A waveguide of width 4 with three bulges

x | 0 | 2 | 5 | 8 | 11 | 14 | 17 | 18 | 20
ceiling | 4 | 2 | 5 | 3 | 5 | 5 | 3 | 5 | 4
floor | 0 | 0 | 0 | 0 | 0 | 0 | 0 | 0 | 0

Two hard walls run straight between these heights, and level beyond them. Bound the eigenvalues λₙ of −∇² below the continuum.

Bounds are rounded outwards (lower ones down, upper ones up), and all levels with the potential V are rounded down. Gaps and percentages come from the printed numbers.

The continuum's edge is π²/16 = 0.6168503. A cross-section of width w costs at least V = π²/w², so the lowest level of −f″ + Vf is a lower bound. Trial states f(x) times the local transverse ground state instead see W = V + (π²(a² + ab + b²)/3 + (a − b)²/4)/w², where a and b are the floor's and ceiling's slopes. So every level of −f″ + Wf is an upper bound (Born–Huang).

x | w | a, b | Ww²
0 to 2 | 4 to 2 | 0, −1 | 4π²/3 + 1/4 = 13.41
2 to 5 | 2 to 5 | 0, 1 | 4π²/3 + 1/4 = 13.41
5 to 8 | 5 to 3 | 0, −2/3 | 31π²/27 + 1/9 = 11.44
8 to 11 | 3 to 5 | 0, 2/3 | 31π²/27 + 1/9 = 11.44
11 to 14 | 5 | 0, 0 | π² = 9.870
14 to 17 | 5 to 3 | 0, −2/3 | 31π²/27 + 1/9 = 11.44
17 to 18 | 3 to 5 | 0, 2 | 7π²/3 + 1 = 24.03
18 to 20 | 5 to 4 | 0, −1/2 | 13π²/12 + 1/16 = 10.75

At the energy edge − κ², the solution that decays on the left starts with f′/f = κ. By Sturm, a level lies lower exactly if f has a node or ends with f′/f < −κ. In unit steps, integrate with each step's least V at κ = 0.37, and with its largest W at κ = 0.1. The integration carries unrounded values.

to x | w there | least V | f′/f | largest W | f′/f
1 | 3 | 0.617 | 0.370 | 1.490 | 0.733
2 | 2 | 1.097 | 0.676 | 3.352 | 1.611
3 | 3 | 1.097 | 0.761 | 3.352 | 1.655
4 | 4 | 0.617 | 0.516 | 1.490 | 1.022
5 | 5 | 0.395 | 0.280 | 0.838 | 0.634
6 | 13/3 | 0.395 | 0.149 | 0.609 | 0.390
7 | 11/3 | 0.526 | 0.169 | 0.851 | 0.453
8 | 3 | 0.734 | 0.349 | 1.271 | 0.729
9 | 11/3 | 0.734 | 0.442 | 1.271 | 0.798
10 | 13/3 | 0.526 | 0.339 | 0.851 | 0.589
11 | 5 | 0.395 | 0.186 | 0.609 | 0.372
12 | 5 | 0.395 | 0.083 | 0.395 | 0.103
13 | 5 | 0.395 | −0.004 | 0.395 | −0.113
14 | 5 | 0.395 | −0.093 | 0.395 | −0.389
15 | 13/3 | 0.395 | −0.199 | 0.609 | −0.633
16 | 11/3 | 0.526 | −0.192 | 0.851 | −0.981
17 | 3 | 0.734 | 0.052 | 1.271 | −2.265
18 | 5 | 0.395 | −0.034 | 2.670 | node
19 | 9/2 | 0.395 | −0.126 | 0.531 | –
20 | 4 | 0.487 | −0.136 | 0.672 | –

The first ends above −0.37 with no node, so no level is below 0.4799. The second has a node, so λ₁ ≤ 0.6069. These and finer steps give these levels, where with V only the first is a bound:

step | levels with V | with W
1 | 0.4852, 0.5877 | 0.6057
1/4 | 0.5164, 0.6168331 | 0.5745
1/32 | 0.5255 | 0.5665

Cutting off a lead 1.5 widths down with a Robin wall of coefficient κ leaves a tail that costs at least its threshold minus κ². So λₙ is at least the smaller of that and the cut region's n-th level, which finite elements bound by Lehmann–Goerisch. The same functions, with tails that decay at the rate κ, give upper bounds. Binding is the edge minus the upper bound.

n | κ | lower | upper | binding/edge | gap/binding
1 | 0.2478 | 0.555332 | 0.555388 | 9.96% | 0.091%

Neumann cuts at x = 0 and 20 leave level 2 at or above 0.7065, so exactly one level lies below the edge. Of the binding energy of λ₁, in steps of 1/32, V gives 149%, and W gives 82%.